Choosing N-representability conditions beyond P, Q and G: 6 electrons in 5 orbitals of 1,3,5-triazine with its C5–H9 bond stretched to 1.45 Å

1,3,5-triazine (C₃H₃N₃, SMILES c1ncncn1, with its heavy atoms numbered from the left), with its C5–H9 bond stretched from 1.08 to 1.45 Å. Bond lengths in Å: N4–C5, C5–N6, C1–N6 1.32. We keep 6 electrons in 5 localized RHF/6-31G orbitals, and freeze the other 36. Filled in the mean field: 1 = σ(C5–H9), 2 = sp(N6), 3 = π(C1–N6–C5). Empty: 4 = π*(N4–C5–N6), 5 = σ*(C5–H9).

H = Σ h_pq E_pq + ½ Σ (pq|rs)(E_pq E_rs − δ_qr E_ps), where E_pq = a_p†a_q + b_p†b_q, and a and b annihilate up and down electrons. Our bounds are for this finite model, defined by these rounded integrals, with h_pq = h_qp, (pq|rs) = (qp|rs) = (rs|pq) and all others zero. All energies are in millihartree.
h11 = −2281, h22 = −2759, h33 = −2454, h44 = −1924, h55 = −1738, h12 = −63, h15 = −228, h25 = 56, h34 = −150
(11|11) = 597, (11|22) = 262, (11|33) = 279, (11|44) = 390, (11|55) = 571, (22|22) = 752, (22|33) = 481, (22|44) = 362, (22|55) = 262, (33|33) = 461, (33|44) = 379, (33|55) = 277, (44|44) = 480, (44|55) = 385, (55|55) = 591
(12|12) = 2, (13|13) = 7, (14|14) = 28, (15|15) = 164, (23|23) = 38, (24|24) = 18, (25|25) = 8, (34|34) = 80, (35|35) = 5, (45|45) = 21
(11|12) = −7, (11|15) = 26, (11|25) = 19, (11|34) = −66, (22|12) = 8, (22|15) = 42, (22|25) = −49, (22|34) = 115, (33|12) = 8, (33|15) = 61, (33|25) = −18, (33|34) = 65, (44|12) = 6, (44|15) = 109, (44|25) = −1, (44|34) = −38, (55|12) = −8, (55|15) = −3, (55|25) = 22, (55|34) = −62
(12|15) = 11, (12|25) = −1, (12|34) = 1, (13|14) = −13, (13|23) = 1, (13|24) = 1, (13|35) = 5, (13|45) = −11, (14|23) = −3, (14|24) = −4, (14|35) = −10, (14|45) = 22, (15|25) = −7, (15|34) = −29, (23|24) = 25, (23|35) = −2, (23|45) = −4, (24|35) = −1, (24|45) = −4, (25|34) = −15, (35|45) = −9

How cheaply can we bound the energy E of the lowest singlet to within 0.4? The variational 2-RDM (two-electron reduced density matrix) lower bound, or bootstrap, is a semidefinite program. Its unknowns are the one- and two-body moments (expectation values), and it minimizes ⟨H⟩ under conditions that the true state meets. The moments that it finds, the minimizer, need not be those of any state. They can be taken real, and averaged over spin rotations and the changes of orbitals' signs that leave H unchanged. We start with the sum rules ⟨N⟩ = 6, ⟨E_pq N⟩ = 6⟨E_pq⟩ and ⟨S²⟩ = 0, and with ⟨O†O⟩ ≥ 0 for every O that removes two electrons (the P condition), adds two (Q) or moves one (G). At each step we try further conditions, going on to larger ones, up to a limit, if none gains much. We shortlist them by their results, and from that list keep the cheapest that meets the target, or else the cheapest that gains at least two thirds as much as the best.

For orbital 1, say, α1 = a1†a1, β1 = b1†b1, α1′ = 1 − α1, n1 = E11, m1 = 2 − n1, S1 is its spin, and z1, s1 and d1 project on zero, single and double occupation. A configuration lists the number of electrons in each orbital. The upper bound comes from a truncated configuration-interaction (CI) trial state, here CI in the configurations 22200, 02202, 22020, 12111, 22110, 21111, 02220, 11202, 02022, 20220, 12201 and 12021, at −9218.597. Its main configurations, with their weights rounded down, are 22200 96.7%, 02202 2.1%, 22020 0.59%, 12111 0.18%, 22110 0.08%, 21111 0.03%. We build several such states with the help of full CI, which is affordable here, and pick one with a small error. Full CI also guides the search, by showing how much is left to gain. Numbers are computed in floating point unless they are called proved. Proved bounds are rounded outwards. Unproved energies and gains can be off by 1 in their last digit, as we round them so that they add up. Working uses the printed numbers, an expectation value given without working uses the unrounded moments, and a 0 may be a small number rounded.

Step 1. P, Q and G give −9220.047, which leaves a gap of 1.450. We show a few of the moments, rounded, in units of 10⁻⁴. We mostly pick ones that differ a lot from the trial state's, or that a test below depends on.
moment | meaning | trial state | minimizer
z1 | σ(C5–H9) empty | 224 | 234
m1m3 | holes in σ(C5–H9) times holes in π(C1–N6–C5) | 26 | 74
m1n4 | holes in σ(C5–H9) times electrons in π*(N4–C5–N6) | 40 | 86
n4n5 | electrons in π*(N4–C5–N6) times electrons in σ*(C5–H9) | 29 | 84
S1·S4 | spin correlation of σ(C5–H9) and π*(N4–C5–N6) | 4 | 7
E43² | a pair from π(C1–N6–C5) to π*(N4–C5–N6) | −1561 | −1708
E31E54 | electrons from σ(C5–H9) to π(C1–N6–C5) and from π*(N4–C5–N6) to σ*(C5–H9) | 178 | 229
Against the trial state, the minimizer changes the terms of H that move no electrons by +2.20. Among the others, it saves most on moving a pair from π(C1–N6–C5) to π*(N4–C5–N6) (−1.18), then a pair from σ(C5–H9) to σ*(C5–H9) (−0.80), then two electrons from σ(C5–H9) and π(C1–N6–C5) to π*(N4–C5–N6) and σ*(C5–H9) (−0.43).
With K = n4 + n5 electrons excited, ⟨K(K − 1)⟩/⟨K⟩ would be 1 for double excitations alone. It is 1.01 in the trial state and 1.18 in the minimizer, whose excitations come in larger bunches.

To find the numbered tests, we scan thousands of simple inequalities at the minimizer, and pick a few that it breaks, favouring short ones with a large estimated gain.

Erdahl's T2 condition is ⟨O†O + OO†⟩ ≥ 0 for any sum O of products of a creator followed by two annihilators. The three-body terms cancel.
(1) This tests the amplitude for moving two electrons from σ(C5–H9) and π*(N4–C5–N6) to π(C1–N6–C5) and σ*(C5–H9) with the T2 operators u = E31a5, v = E45a5 and w = β4a4, writing (u,v) for ⟨u†v + vu†⟩.
(u,u) = ⟨m1 − ½ m1m3 − ½ m1n5 + ½ m3n5 − 2 S1·S3⟩ = 482 − ½(74) − ½(947) + ½(72) − 2(−8) = 23.5
(v,v) = ⟨½ n4 + d5 − ½ n4n5⟩ = ½(192) + 233 − ½(84) = 287
(w,w) = ⟨α4β4 + α4′β4⟩ = ⟨½ n4⟩ = ½(192) = 96
(u,v) = ⟨½ E31E54⟩ = ½(229) = 114.5
(u,w) = 0
(v,w) = ⟨½ E54²⟩ = ½(65) = 32.5
For O = 5u − 2v + w, (O,O) = 25(23.5) + 4(287) + 96 − 20(114.5) + 10(0) − 4(32.5) = −588.5, which is impossible. The trial state gives 430. Mixing in 588.5/1018.5 ≈ 58% of the trial state would repair it, so alone it can close at most that much of the gap.

(2) The spin of π*(N4–C5–N6) can couple to σ(C5–H9) only while that holds one electron, and S1·S4 is −¾ in a singlet and ¼ in a triplet. So S1·S4 ≤ ¼ s1.
⟨¼ s1 − S1·S4⟩ = ¼(13) − 7 = −3.75, which is impossible. The trial state gives 1.8.

T1 is like T2, but for products of three annihilators.
(3) This tests the amplitude for moving two electrons from σ(C5–H9) and π*(N4–C5–N6) to π(C1–N6–C5) and σ*(C5–H9) with the T1 operators u = a1b4a5, v = a3a4b4 and w = a3a5b5.
(u,u) = ⟨α1β4α5 + α1′β4′α5′⟩ = ⟨½ m1 − ¼ m1n4 − ¼ m1n5 + ¼ n4n5 − ⅓ S1·S4 + ⅓ S1·S5 − ⅓ S4·S5⟩ = ½(482) − ¼(86) − ¼(947) + ¼(84) − ⅓(7) + ⅓(−6) − ⅓(−7) = 1.75
(v,v) = ⟨α3α4β4 + α3′α4′β4′⟩ = ⟨½ m3 + d4 − ½ m3n4⟩ = ½(180) + 85 − ½(339) = 5.5
(w,w) = ⟨α3α5β5 + α3′α5′β5′⟩ = ⟨½ m3 + d5 − ½ m3n5⟩ = ½(180) + 233 − ½(72) = 287
(u,v) = ⟨−a1†a5†a4a3⟩ = ⟨−⅙ E13E54 + ⅙ E53E14⟩ = −⅙(9) + ⅙(7) ≈ −0.3
(u,w) = ⟨−a3†b5†b4a1⟩ = ⟨−⅓ E31E54 − ⅙ E51E34⟩ = −⅓(229) − ⅙(−147) ≈ −52
(v,w) = ⟨a5†b5†b4a4⟩ = ⟨½ E54²⟩ = ½(65) = 32.5
For O = 4u − 2v + w, (O,O) = 16(1.75) + 4(5.5) + 287 − 16(−0.3) + 8(−52) − 4(32.5) ≈ −204, which is impossible. The trial state gives 49.

T2′ extends T2 by letting each of its two squares add its own single annihilators, on any of the same orbitals, to O. Braces limit O to some orbitals. Three sets in braces give the orbitals for each of O's three factors. We can ask that a few orbitals have a positive reduced density matrix, with only the electron numbers and spins that the other orbitals can complete. Its higher moments are new unknowns, shared with any other condition on those orbitals.
A condition's cost is its number of Lagrange multipliers: one for an equation or inequality, and r(r + 1)/2 for each spin block with r rows, which makes 1000 for P, Q and G. Its least eigenvalue is that of its matrix at the current minimizer, in the moments' units, with a row for each distinct product of operators. Its gain is the rise in the bound when we add it and solve again. A density matrix has a row for each allowed state. Higher moments are chosen to make the least eigenvalue as large as possible, even where kept conditions share them.
To search for good orbitals for a type of condition, we estimate the gains of many choices, solve with up to three of the most promising, and list the best. Other candidates may just take the orbitals of a numbered test. In all we solve with 12 conditions, and list 9.
condition | cost | least eigenvalue | gain
(1) alone | 1 | – | 0.182
T1 on {1,5} | 3 | −0.26 | 0.000
(3) with any coefficients | 6 | −10 | 0.586
(1) with any coefficients | 6 | −21 | 0.183
density matrix of {1,4} | 15 | −1.8 | 0.063
(2) for every choice of orbitals | 20 | – | 0.063
T1 on {5}{1,5}{3,4} | 24 | −14 | 0.367
T1 on {1,3}{4,5}{4,5} | 39 | −15 | 0.632
T2′ on {4}†{4}{1,5} | 58 | −7.2 | 0.052
We keep (3) with any coefficients, and the gap falls to 0.864.

Step 2.
moment | meaning | trial state | minimizer
n4 | electrons in π*(N4–C5–N6) | 164 | 187
m1n5 | holes in σ(C5–H9) times electrons in σ*(C5–H9) | 909 | 928
n4n5 | electrons in π*(N4–C5–N6) times electrons in σ*(C5–H9) | 29 | 59
E21m1 | an electron from σ(C5–H9) to sp(N6), times holes in σ(C5–H9) | 37 | 42
E41E53 | electrons from σ(C5–H9) to π*(N4–C5–N6) and from π(C1–N6–C5) to σ*(C5–H9) | 161 | 320

(4) This tests the amplitude for moving an electron from σ(C5–H9) to sp(N6) with the T1 operators u = a1b1a5, v = b1a2a5 and w = a2b2a5.
(u,u) = ⟨α1β1α5 + α1′β1′α5′⟩ = ⟨½ n5 + z1 − ½ m1n5⟩ = ½(482) + 227 − ½(928) = 4
(v,v) = ⟨β1α2α5 + β1′α2′α5′⟩ = ⟨½ n5 + ¼ m1m2 − ¼ m1n5 − ¼ m2n5 − ⅓ S1·S2 − ⅓ S1·S5 + ⅓ S2·S5⟩ = ½(482) + ¼(14) − ¼(928) − ¼(25) − ⅓(−4) − ⅓(−5) + ⅓(−4) ≈ 7.9
(w,w) = ⟨α2β2α5 + α2′β2′α5′⟩ = ⟨½ n5 + z2 − ½ m2n5⟩ = ½(482) + 3 − ½(25) = 231.5
(u,v) = ⟨a2†a1β1′ − a2†a1α5⟩ = ⟨½ E21m1 − ⅙ E21n5 + ⅙ E51E25⟩ = ½(42) − ⅙(70) + ⅙(−24) ≈ 5.3
(u,w) = ⟨a2†b2†b1a1⟩ = ⟨½ E21²⟩ = ½(22) = 11
(v,w) = ⟨b2†b1α2′ − b2†b1α5⟩ = ⟨½ m2E21 − ⅓ E21n5 − ⅙ E51E25⟩ = ½(4) − ⅓(70) − ⅙(−24) ≈ −17.3
For O = 10u − 8v − w, (O,O) = 100(4) + 64(7.9) + 231.5 − 160(5.3) − 20(11) + 16(−17.3) ≈ −208, which is impossible. The trial state gives 515. So alone it can close at most 208/723 ≈ 29% of the gap.

We solve with 21 conditions, and list 10.
condition | cost | least eigenvalue | gain
(4) alone | 1 | – | 0.013
density matrix of {1,2} | 15 | 0.19 | 0.000
T1 on {1}{4}{1,2,5} | 18 | −3.1 | 0.014
T1 on {1,2,5} | 37 | −4.3 | 0.073
T1 on {1,3}{4,5}{4,5} | 39 | −1.6 | 0.046
T2′ on {1,2,5}†{3}{4} | 142 | −1.7 | 0.003
T2 on {3}†{4,5}{1,2,3,5} | 148 | −2.2 | 0.038
T1 on {1,2,4,5} | 220 | −5.8 | 0.207
T1 on {1,3}{4,5}{1,2,3,4,5} | 336 | −6.0 | 0.340
T2′ on {1,4,5}†{3}{1,4,5} | 396 | −4.0 | 0.079
The last addition has cut the gain of T1 on {1,3}{4,5}{4,5} from 0.632 to 0.046. We keep T1 on {1,3}{4,5}{1,2,3,4,5}, and the gap falls to 0.524.

Step 3. The unit is now 10⁻⁵.
moment | meaning | trial state | minimizer
m2 | holes in sp(N6) | 95 | 166
m1n5 | holes in σ(C5–H9) times electrons in σ*(C5–H9) | 9088 | 9246
m2n5 | holes in sp(N6) times electrons in σ*(C5–H9) | 101 | 212
E51² | a pair from σ(C5–H9) to σ*(C5–H9) | −29311 | −29466
E21n5 | an electron from σ(C5–H9) to sp(N6), times electrons in σ*(C5–H9) | 684 | 862

(5) This tests the amplitude for moving a pair from π*(N4–C5–N6) to σ*(C5–H9) with the T1 operators u = a1a5b5, v = a3a4b5, w = a1a4b4 and x = a2a5b5.
(u,u) = ⟨α1α5β5 + α1′α5′β5′⟩ = ⟨½ m1 + d5 − ½ m1n5⟩ = 44
(v,v) = ⟨α3α4β5 + α3′α4′β5′⟩ = ⟨½ m3 − ¼ m3n4 − ¼ m3n5 + ¼ n4n5 + ⅓ S3·S4 − ⅓ S3·S5 − ⅓ S4·S5⟩ = 69
(w,w) = ⟨α1α4β4 + α1′α4′β4′⟩ = ⟨½ m1 + d4 − ½ m1n4⟩ = 2875
(x,x) = ⟨α2α5β5 + α2′α5′β5′⟩ = ⟨½ m2 + d5 − ½ m2n5⟩ = 2255
(u,v) = ⟨a1†a5†a4a3⟩ = ⟨⅙ E13E54 − ⅙ E53E14⟩ = 35
(u,w) = ⟨a5†b5†b4a4⟩ = ⟨½ E54²⟩ = 303
(u,x) = ⟨−a2†a1 + a2†a1α5 + a2†a1β5⟩ = ⟨−½ E21 + ½ E21n5⟩ = 226
(v,w) = ⟨a3†b5†b4a1⟩ = ⟨⅓ E31E54 + ⅙ E51E34⟩ = 406
(v,x) = ⟨a2†a5†a4a3⟩ = ⟨⅙ E23E54 − ⅙ E53E24⟩ = −5
(w,x) = 0
For O = 12u + 4v − 2w − x, (O,O) = 144(44) + 16(69) + 4(2875) + 2255 + 96(35) − 48(303) − 24(226) − 16(406) − 8(−5) + 4(0) = −1869, which is impossible. The trial state gives 1000. So alone it can close at most 1869/2869 ≈ 65% of the gap.

We solve with 13 conditions, and list 7.
condition | cost | least eigenvalue | gain
(5) alone | 1 | – | 0.018
T1 on {1,2,5} | 37 | −3.6 | 0.001
T1 on {4,5}{4,5}{1,2,3} | 84 | −14 | 0.045
density matrix of {1,2,5} | 91 | −2.3 | 0.039
T1 on {1,2,4,5} | 220 | −22 | 0.066
T1 on {4,5}{3,4,5}{1,2,3,5} | 328 | −18 | 0.079
T2′ on {3,4}†{1,5}{3,4} | 336 | −22 | 0.033
We keep T1 on {1,2,4,5}, and the gap falls to 0.458.

Step 4.
moment | meaning | trial state | minimizer
m2 | holes in sp(N6) | 95 | 155
n4 | electrons in π*(N4–C5–N6) | 1642 | 1738
m2n5 | holes in sp(N6) times electrons in σ*(C5–H9) | 101 | 194
E43 | an electron from π(C1–N6–C5) to π*(N4–C5–N6) | −3700 | −4009
E51² | a pair from σ(C5–H9) to σ*(C5–H9) | −29311 | −29441
Against the trial state, the minimizer changes the terms of H that move no electrons by +1.05. Among the others, it saves most on moving an electron from π(C1–N6–C5) to π*(N4–C5–N6) (−0.28), then a pair from σ(C5–H9) to σ*(C5–H9) (−0.21), then two electrons from σ(C5–H9) and π(C1–N6–C5) to π*(N4–C5–N6) and σ*(C5–H9) (−0.18).

Doublet or quartet limits O to that spin.
We solve with 14 conditions, and list 7.
condition | cost | least eigenvalue | gain
density matrix of {1,2,5} | 91 | −1.1 | 0.022
T1 on {4,5}{3,4,5}{1,2,3,5} | 328 | −11 | 0.039
T2′ on {3,4}†{1,5}{3,4} | 336 | −21 | 0.044
T1 on {1,4,5}{1,4,5}{2,3,4,5} | 379 | −15 | 0.049
T2′ on {1,2,5} | 606 | −3.7 | 0.003
quartet T2 on {1,2,4,5}†{1,3,4,5}{2,3,4,5} | 820 | −19 | 0.133
all of T1 | 875 | −22 | 0.155
The last addition has raised the gain of T2′ on {3,4}†{1,5}{3,4} from 0.033 to 0.044. We keep quartet T2 on {1,2,4,5}†{1,3,4,5}{2,3,4,5}, and the gap falls to 0.325.

These four additions cost 1382, and meet the target. Leaving out each addition in turn would lose 0.000, 0.000, 0.009 and 0.133. So T1 on {1,3}{4,5}{1,2,3,4,5}, the costliest that the target can spare, could now be dropped, which would save 336 and leave a gap of 0.325. For comparison, P, Q and G would leave 0.303 with all of T1 at a cost of 875, or 0.212 with all of T2′ at a cost of 10455.

For the conditions that we kept, the Lagrange multipliers write H as a constant plus terms with nonnegative expectation values (a sum-of-squares certificate, too long to print). Rounding them and the trial state, checking in exact arithmetic and rounding the result outwards proves −9218.922 ≤ E ≤ −9218.596.
Evaluating the certificate in the trial state shows where the remaining gap is, rounded so as to add up: 0.028 in P, 0.109 in Q, 0.085 in G, 0.019 in T1 on {1,2,4,5} and 0.084 in quartet T2 on {1,2,4,5}†{1,3,4,5}{2,3,4,5}. The other conditions have under 0.001 each. Full CI gives −9218.808, so 0.211 of the gap is the trial state's own error.